A particle in a polyomino of 13 squares

· A B · ·
· C D E ·
· F G H I
J K L M ·

A to M are unit squares. Bound the lowest eigenvalue λ of the continuum −∇² in the lettered region, with ψ = 0 on its walls. Where is the coarse lower bound's slack?

Bounds are rounded outwards (lower ones down, upper ones up). Gaps come from the printed bounds.

Enlarging the region lowers λ, so the enclosing 5×4 box gives λ ≥ π²(1/25 + 1/16) ≥ 1.011. Rounding it into a disc of the same area 13 also lowers it (Faber–Krahn), so λ ≥ 2.4048²π/13 ≥ 1.397. Along a wall-to-wall chord of length ℓ, the kinetic energy is at least π²/ℓ² per unit probability. Summed over the axis-parallel chords through a point, 1/ℓ² is 1/16 + 1/16 = 1/8 in F, G, K and L; 1/16 + 1/9 = 25/144 in C, D, H and M; 1/9 + 1/9 = 2/9 in E; 1/16 + 1/4 = 5/16 in A and B; 1/16 + 1 = 17/16 in I and J. So λ ≥ π²/8 ≥ 1.233.

The inscribed 3×3 rectangle CDEFGHKLM gives λ ≤ 2π²/9 ≤ 2.194. A better trial state mixes the normalized ground states of two rectangles, each extended by zero: u₁ on CDEFGHKLM (3×3, level 2.194) and u₂ on ABCDFGKL (2×4, level 3.085). Where they overlap, (∫uᵢuⱼ, ∫∇uᵢ·∇uⱼ) is (0.722, 1.24) for u₁u₂. These are rounded to the safe side, and ψ = 10u₁ + 3u₂ has ∫ψ² ≥ 152.32 and ∫|∇ψ|² ≤ 321.565, so λ ≤ 2.112.

Hersch's method gives each shared edge its own number p, and adds p∫ψ² over that edge to the energy on one side and −p∫ψ² on the other, which changes nothing in total. Each square then separates into intervals with these Robin coefficients at their ends (∞ at walls), and λ is at least the lowest square's level. The table gives each interval's two coefficients and its ground state, with rounded constants and coordinates measured within the square, and adds up the exact levels, each rounded down.

square | x ends: ground state | y ends: ground state | level ≥
A | (∞, −0.47): sin(1.20x) | (−0.87, ∞): sin(0.616(1−y)) | 1.431 + 0.380 = 1.811
B | (0.47, ∞): sin(1.82(1−x)) | (−1.46, ∞): sinh(1.23(1−y)) | 3.323 − 1.514 = 1.809
C | (∞, −0.51): sin(1.15x) | (−0.16, 0.87): cos(0.677y + 0.23) | 1.333 + 0.458 = 1.791
D | (0.51, 0.84): cos(1.09x − 0.44) | (−0.25, 1.46): sin(0.771(1−y) + 0.49) | 1.193 + 0.594 = 1.787
E | (−0.84, ∞): sin(0.682(1−x)) | (−0.51, ∞): sin(1.15(1−y)) | 0.464 + 1.333 = 1.797
F | (∞, −0.56): sin(1.10x) | (0.47, 0.16): cos(0.761y − 0.55) | 1.209 + 0.578 = 1.787
G | (0.56, 0.48): cos(0.977x − 0.52) | (0.69, 0.25): cos(0.914y − 0.65) | 0.954 + 0.835 = 1.789
H | (−0.48, 2.86): sin(0.743(1−x) + 0.25) | (0.91, 0.51): cos(1.11y − 0.68) | 0.552 + 1.241 = 1.793
I | (−2.86, ∞): sinh(2.84(1−x)) | (∞, ∞): sin(πy) | −8.069 + 9.869 = 1.800
J | (∞, −2.86): sinh(2.84x) | (∞, ∞): sin(πy) | −8.069 + 9.869 = 1.800
K | (2.86, −0.57): sin(0.608x + 0.21) | (∞, −0.47): sin(1.20y) | 0.370 + 1.431 = 1.801
L | (0.57, 0.43): cos(0.958x − 0.54) | (∞, −0.69): sin(0.935y) | 0.918 + 0.874 = 1.792
M | (−0.43, ∞): sin(1.24(1−x)) | (∞, −0.91): sin(0.515y) | 1.527 + 0.265 = 1.792

Hence λ ≥ 1.787, set by D and F. Subdividing tightens this. Each row below uses the optimal p on its grid for the lower bound, and Rayleigh–Ritz with piecewise biquadratic functions for the upper one. Graded parts grow as 1:3:5:… from both ends.

parts per side | numbers p | functions | lower | upper | gap/upper | time
1 | 17 | 35 | 1.791 | 1.892 | 5.3% | 7 ms
2 equal | 86 | 173 | 1.824 | 1.880 | 3.0% | 20 ms
4 equal | 380 | 761 | 1.848 | 1.875 | 1.4% | 40 ms
8 equal | 1592 | 3185 | 1.861 | 1.873 | 0.64% | 0.2 s
8 graded | 1592 | 3185 | 1.8660 | 1.8719 | 0.32% | 0.2 s
16 graded | 6512 | 13025 | 1.8700 | 1.8717 | 0.091% | 0.8 s

The certificate's 1.787 closes 82% of the gap between Faber–Krahn's 1.397 and the upper bound 1.8717.

With undivided squares, the best p makes all 13 levels equal, and their Lagrange multipliers act as probabilities. On the best trial state the 13 inequalities have a total slack of 1.8717 − 1.791 ≈ 0.081. The shares, uncertified, are:

square | multiplier | trial probability | slack
G | 29.1% | 30.8% | 0.9%
D | 19.2% | 18.2% | 39.6%
H | 12.8% | 11.7% | 27.2%
F | 9.4% | 10.2% | 1.1%
L | 7.8% | 8.4% | 0.4%
C | 7.1% | 7.3% | 1.1%
E | 4.8% | 4.4% | 8.7%
K | 3.0% | 3.1% | 9.3%
M | 2.9% | 3.0% | 2.1%
B | 2.0% | 1.6% | 5.5%
A | 1.4% | 1.1% | 0.4%
I | 0.4% | 0.2% | 2.5%
J | 0.1% | <0.1% | 1.2%